Boundary terms in a cluster bound for the spinless t–V model on the honeycomb lattice at n = 1/2

Spinless fermions move on an infinite two-dimensional lattice with sites A and B in each cell. Each cell's bonds, with the far end's cell offset in brackets, are A–B, B–A(1,0), B–A(0,1). Each site has three bonds.

  H = Σ_bonds [−t T_ij + V q_i q_j],

with T_ij = c†_i c_j + h.c. and q_i = n_i − ½. Here t = 1 and V = 3. There are n = 1/2 fermions per site, or 1 per cell, and e is the ground-state energy per site.

Take the cluster A01 B01 A02 A10 B10 A11 B11 A20, with sites numbered 1 to 8 in that order. Sites are named by position, so B10 is site B of cell (1,0). Which equalities between the means of equivalent operators raise its lower bound on e most, starting from equal weights?

Bounds are rounded outwards (lower ones down, upper ones up). Gaps and percentages come from the printed numbers.

Averaging a ground state over the lattice's symmetries keeps its energy and gives equivalent terms equal means. All sites are equivalent. So if a cluster operator h has the same total coefficient, for each type of term, as one cell of H, then 2e = ⟨h⟩, which is at least the lowest level λ of h over all sectors of particle number. Particle–hole symmetry makes a chemical potential unnecessary. A cluster's means refer to the lowest state of h, or to a mixture if there are several. The cluster has the bonds 12 23 26 45 56 58 67. Equal weights give
  h = −(3/7)(T_12 + T_23 + T_26 + T_45 + T_56 + T_58 + T_67) + (9/7)(q_1 q_2 + q_2 q_3 + q_2 q_6 + q_4 q_5 + q_5 q_6 + q_5 q_8 + q_6 q_7),
and e ≥ −1.5170. The largest sector has 70 states. Some of the means that should agree are (uncertified)
  T_12 0.528, T_23 0.528, T_26 0.230, T_67 0.709;
  q_1 q_2 −0.195, q_2 q_3 −0.195, q_2 q_6 −0.128, q_6 q_7 −0.231.

Upper bounds come from trial states. Uncorrelated sites, filled at random, have energy 0. A Hartree–Fock state (densities that differ by up to 0.86 on equivalent sites) gives e ≤ −1.3576. Separate strips holding 11/12 of the bonds, in matrix-product states of bond dimension 20, give e ≤ −1.3356. A gap is the distance from a lower bound to −1.3576, relative to the energy 1.3576 gained over the uncorrelated sites.

If operators F and G are equivalent in the lattice, a multiple of F − G may be added to h, and the best one forces ⟨F⟩ = ⟨G⟩. Below, operators are averaged over the permutations generated by (1 4)(2 5)(3 8). For the five types of operator whose means disagree most, among simple ones on up to three orbitals, imposing just the most violated relation gives
  T_67 − T_26, with mean 0.479: e ≥ −1.4798;
  q_2 q_6 − q_6 q_7, with mean 0.103: e ≥ −1.4579;
  T_15 − T_37, with mean 0.097: e ≥ −1.5140;
  T_28 − T_17, with mean 0.097: e ≥ −1.5140;
  q_6 T_25 − q_2 T_13, with mean 0.073: e ≥ −1.4971.
Each step below makes such trials and keeps the best, reoptimizing all coefficients. An arrow is a translation, and ~ another symmetry.
step | F | G | their sites | ⟨F⟩, ⟨G⟩ before | both after | lower bound | its rise as a share of the starting gap
1 | q_2 q_6 | q_6 q_7 | B01 A11 ~ A11 B11 | −0.128, −0.231 | −0.169 | −1.4579 | 37%
2 | q_1 q_4 | q_2 q_7 | A01 A10 ~ B01 B11 | 0.188, 0.115 | 0.130 | −1.4395 | 12%
3 | T_28 | T_17 | B01 A20 ~ A01 B11 | −0.044, −0.411 | −0.042 | −1.4333 | 3.9%
4 | q_1 q_3 | q_2 q_5 | A01 A02 ~ B01 B10 | 0.167, 0.124 | 0.142 | −1.4210 | 7.7%
5 | q_7 T_36 | q_1 T_25 | B11 A02 A11 ~ A01 B01 B10 | 0.060, 0.011 | 0.014 | −1.4107 | 6.5%
6 | T_12 | T_26 | A01 B01 ~ B01 A11 | 0.437, 0.292 | 0.350 | −1.4027 | 5.0%
7 | q_6 T_25 | q_2 T_13 | A11 B01 B10 ~ B01 A01 A02 | −0.038, −0.063 | −0.044 | −1.4009 | 1.1%
8 | q_1 q_5 | q_3 q_7 | A01 B10 → A02 B11 | −0.152, −0.180 | −0.154 | −1.3986 | 1.4%
9 | T_67 | T_12 | A11 B11 → A01 B01 | 0.406, 0.348 | 0.360 | −1.3969 | 1.1%

At step 2 the largest mismatch, 0.145 between T_67 and T_26, would have gained 0.0053, against 0.0184 for the one kept. Steps 2, 3, 4, 5, 7 and 8 bring in operators that h did not contain. Rounded to three decimals, the final certificate adds to h
  1.056(q_2 q_6 − q_6 q_7) + 0.534(q_1 q_4 − q_2 q_7) + 0.103(T_28 − T_17) + 1.325(q_1 q_3 − q_2 q_5) + 0.512(q_7 T_36 − q_1 T_25) + 0.237(T_12 − T_26) + 0.388(q_6 T_25 − q_2 T_13) + 0.518(q_1 q_5 − q_3 q_7) + 0.115(T_67 − T_12).
With 0, 1, 2, … fermions the lowest levels are about 2.25, −0.39, −2.72, −2.794, −2.794, −2.794, −2.72, −0.39, 2.25. The proved minimum gives e ≥ −2.7939/2 ≥ −1.3970. A separate certificate, not shown, has less rounded coefficients, and its own minimum over all particle numbers gives −1.3969.

Optimizing the weights of H's terms imposes 6 relations and gives −1.4301. Whole families add to that:
family | more relations | lower bound | share of that gap closed
+ q_k T_ij | 22 | −1.3955 | 48%
+ q_i q_j | 7 | −1.4032 | 37%
+ T_ij | 2 | −1.4207 | 13%
+ the families on up to two orbitals together | 9 | −1.3910 | 54%
+ the families on up to three orbitals together | 31 | −1.3847 | 63%
The single families' largest mismatches at the optimized weights are q_1 T_68 −0.012 against q_1 T_48 −0.056; q_1 q_4 0.179 against q_2 q_5 0.143; T_15 −0.068 against T_37 −0.244.
The last row took 0.4 s from a warm start, and the nine chosen relations reach 91% of its gain over their starting point.

The gap 0.0271 of the best bound splits among the terms of H by the difference of their uncertified means:
term | coefficient per site | mean in the bound | in the best trial state | part of the gap
T_ij | −1.5 | 0.34953 | 0.29056 | 0.088
q_i q_j | 4.5 | −0.19119 | −0.20485 | −0.061

Result: −1.3847 ≤ e ≤ −1.3576, a gap of 2.0%. The lower bound comes from adding the families on up to three orbitals together, by a separate certificate that is not shown.